Handy–Bessis bounds for the potential 1/r − 0.5r + 0.5r² (three dimensions, ℓ = 0)

A particle in three dimensions has H = p² + V(r), with V = 1/r − 0.5r + 0.5r² and ħ = 2m = 1. Its angular momentum is ℓ = 0. Bound the lowest level of this sector, E₀.

Bounds, including derived ones, are rounded outwards (lower ones down, upper ones up). Widths come from the printed numbers.

The reduced radial function u obeys −u″ + Uu = Eu, with U = V, and vanishes at the origin like r. The lowest state has no node, so μₜ = ∫rᵗ Gu dr, with G = r, are the moments of a positive measure. For a test function Gh, (H − E)Gh = GR with
  R = −h″ − 2r⁻¹h′ + (0.5r² − 0.5r + r⁻¹ − E)h.
At E = E₀, ∫GRu dr = 0. Taking h = rᵗ gives
  0.5μₜ₊₂ − 0.5μₜ₊₁ − Eμₜ + μₜ₋₁ − t(t + 1)μₜ₋₂ = 0
With μ₀ = 1, in terms of E, μ₁ and μ₋₁,
  μ₂ = 2E + μ₁ − 2μ₋₁
  μ₃ = −2 + 2E + μ₁ + 2Eμ₁ + 2μ₋₁
  μ₄ = 10 + 2E + 4E² − μ₁ + 4Eμ₁ + 2μ₋₁ − 4Eμ₋₁
  μ₅ = 10 − 6E + 8E² + 21μ₁ + 6Eμ₁ + 4E²μ₁ + 6μ₋₁

Their Hankel matrix must be positive, also when weighted by r⁻¹. For instance,
  μ₂ − μ₁² = 2E + μ₁ − 2μ₋₁ − μ₁² ≥ 0
  μ₁μ₃ − μ₂² = −4E² − 2μ₁ − 2Eμ₁ + 8Eμ₋₁ + 2Eμ₁² + 6μ₁μ₋₁ − 4μ₋₁² ≥ 0
Where that fails, some h has R > 0, which the integral above forbids at E₀. At E = 1.6,
  h = r² − 8r + 17
  h′ = 2r − 8
  h″ = 2
  R = 0.5r⁴ − 4.5r³ + 10.9r² + 5.3r − 41.2 + 33r⁻¹
R is positive for r > 0, with minimum 0.62 at r ≈ 1.52. As h > 0 too, the local energy E + R/h exceeds E, and E₀ > 1.6 (Barta).
At E = 2.5,
  h = r⁴ − 11r³ + 40r² − 43r − 16.5
  h′ = 4r³ − 33r² + 80r − 43
  h″ = 12r² − 66r + 80
  R = 0.5r⁶ − 6r⁵ + 23r⁴ − 13r³ − 117.75r² + 287.75r − 241.75 + 69.5r⁻¹
R is positive for r > 0, with minimum 0.69 at r ≈ 2.33. Here h changes sign at r ≈ 3.21. Kept only where h < 0, so that hR < 0, the test function is a trial state of energy below E, so E₀ < 2.5.
The table has the best bounds found as more moments are used, each with an exactly checked h. Diagonalization guides the search for E. The interval's width is relative to the first excitation energy in this sector, E₁ − E₀ ≈ 2.42.

moments up to | matrix size | E₀ | width | seconds
r² | 2 | ≥ 0.9 | — | 0.02
r⁴ | 3 | ≥ 1.75 | — | 0.03
r⁶ | 4 | [1.83, 2.42] | 0.24 | 0.03
r⁸ | 5 | [2.15, 2.40] | 0.10 | 0.04
r¹⁰ | 6 | [2.195, 2.242] | 0.019 | 0.05
r¹² | 7 | [2.2129, 2.2200] | 0.0029 | 0.05
r¹⁴ | 8 | [2.21746, 2.2195] | 8.4×10⁻⁴ | 0.07
r¹⁶ | 9 | [2.21754, 2.21792] | 1.6×10⁻⁴ | 0.08
r²⁰ | 11 | [2.2177800, 2.217790] | 4.1×10⁻⁶ | 0.1
r²⁴ | 13 | [2.21778141, 2.21778168] | 1.1×10⁻⁷ | 0.2

With moments up to r⁸: without the matrix weighted by r⁻¹, only E₀ ≥ 1.0 is found. Any positive factor may multiply both the measure and the test function, which changes the recursion. With moments up to r⁸, and factors scaled to the diagonalized state's size:

factor | E₀ | width
exp(−0.4r) | [2.180, 2.29] | 0.045
exp(−r) | [2.15, 2.234] | 0.035
exp(−2r) | [2.192, 2.259] | 0.028
exp(−0.1r²) | [2.209, 2.243] | 0.014
exp(−0.2r²) | [2.2132, 2.2193] | 0.0025
exp(−0.6r²) | ≤ 2.253 | —

With the factor exp(−0.2r²),
  R = −h″ + (0.8r − 2r⁻¹)h′ + (0.34r² − 0.5r + 1.2 + r⁻¹ − E)h
  0.34μₜ₊₂ − 0.5μₜ₊₁ + [0.4(2t + 3) − E]μₜ + μₜ₋₁ − t(t + 1)μₜ₋₂ = 0
At E = 2.2,
  h = r⁴ − 5r³ − 6r² + 34r + 70
  h′ = 4r³ − 15r² − 12r + 34
  h″ = 12r² − 30r − 12
  R = 0.34r⁶ − 2.2r⁵ + 2.66r⁴ + 8.56r³ − 21.8r² + 12.2r + 2r⁻¹
R is positive for r > 0, with minimum 0.087 at r ≈ 1.57. Also h > 0, so E₀ > 2.2.
At E = 2.22,
  h = r⁶ − 7r⁵ − 10r⁴ + 125r³ + 130r² − 864r − 1725
  h′ = 6r⁵ − 35r⁴ − 40r³ + 375r² + 260r − 864
  h″ = 30r⁴ − 140r³ − 120r² + 750r + 260
  R = 0.34r⁸ − 2.88r⁷ + 3.88r⁶ + 27.64r⁵ − 89.1r⁴ + 13.74r³ + 245.9r² − 317.42r + 115.5 + 3r⁻¹
R is positive for r > 0, with minimum 0.32 at r ≈ 2.24. Here h changes sign at r ≈ 4.77, so E₀ < 2.22.

moments up to | E₀ with this factor | width | seconds
r² | ≥ 1.87 | — | 0.02
r⁴ | [1.88, 2.30] | 0.17 | 0.03
r⁶ | [2.207, 2.28] | 0.030 | 0.03
r⁸ | [2.2132, 2.2193] | 0.0025 | 0.04
r¹⁰ | [2.21764, 2.21808] | 1.8×10⁻⁴ | 0.05
r¹² | [2.217765, 2.217792] | 1.1×10⁻⁵ | 0.06
r¹⁴ | [2.2177808, 2.2177822] | 5.8×10⁻⁷ | 0.06
r¹⁶ | [2.21778150, 2.21778161] | 4.5×10⁻⁸ | 0.08

Perturbation theory about the Coulomb potential −2/r, whose lowest state is r exp(−r), multiplies that state by 1 + h₁ + h₂ + …, with
  h₁ = (36r − 3r² − 2r³)/24
  h₂ = (2835r² − 495r³ − 225r⁴ + 48r⁵ + 10r⁶)/2880
Its partial sums, of the terms as rounded, compare with the best bounds on E₀ as follows.

order | energy term | sum | (sum − nearer bound)/(E₁ − E₀)
0 and 1 | 2.75 | 2.750 | 0.22
2 | −45/32 ≈ −1.406 | 1.344 | −0.36
3 | 1089/128 ≈ 8.508 | 9.852 | 3.2
4 | ≈ −162.728 | −152.876 | −64

Let E* be the lowest level for ℓ = 1. With test functions r² exp(−0.2r²) h,
  R = −h″ + (0.8r − 4r⁻¹)h′ + (0.34r² − 0.5r + 2 + r⁻¹ − E)h
  0.34μₜ₊₂ − 0.5μₜ₊₁ + [0.4(2t + 5) − E]μₜ + μₜ₋₁ − t(t + 3)μₜ₋₂ = 0
  μ₂ = (−100 + 50E + 25μ₁ − 50μ₋₁)/17
  μ₃ = (−3350 + 1250E − 1755μ₁ + 850Eμ₁ + 2150μ₋₁)/289
  μ₄ = (366750 − 206750E + 42500E² − 134825μ₁ + 42500Eμ₁ + 206750μ₋₁ − 42500Eμ₋₁)/4913
At E = 3.15,
  h = r⁴ − 46r² + 70r + 291
  h′ = 4r³ − 92r + 70
  h″ = 12r² − 92
  R = 0.34r⁶ − 0.5r⁵ − 13.59r⁴ + 47.8r³ + 15.24r² − 216r + 195.35 + 11r⁻¹
R is positive for r > 0, with minimum 0.10 at r ≈ 1.87. Also h > 0, so E* > 3.15.
At E = 3.23,
  h = r⁴ − 20r³ + 130r² − 210r − 280
  h′ = 4r³ − 60r² + 260r − 210
  h″ = 12r² − 120r + 260
  R = 0.34r⁶ − 7.3r⁵ + 56.17r⁴ − 158.8r³ + 9.9r² + 720.3r − 1165.6 + 560r⁻¹
R is positive for r > 0, with minimum 2.5 at r ≈ 2.71. Here h changes sign at r ≈ 4.55, so E* < 3.23.
Moments up to r¹⁶ put E* in [3.18221084, 3.18221098], and E* − E₀ in [0.96442923, 0.96442948].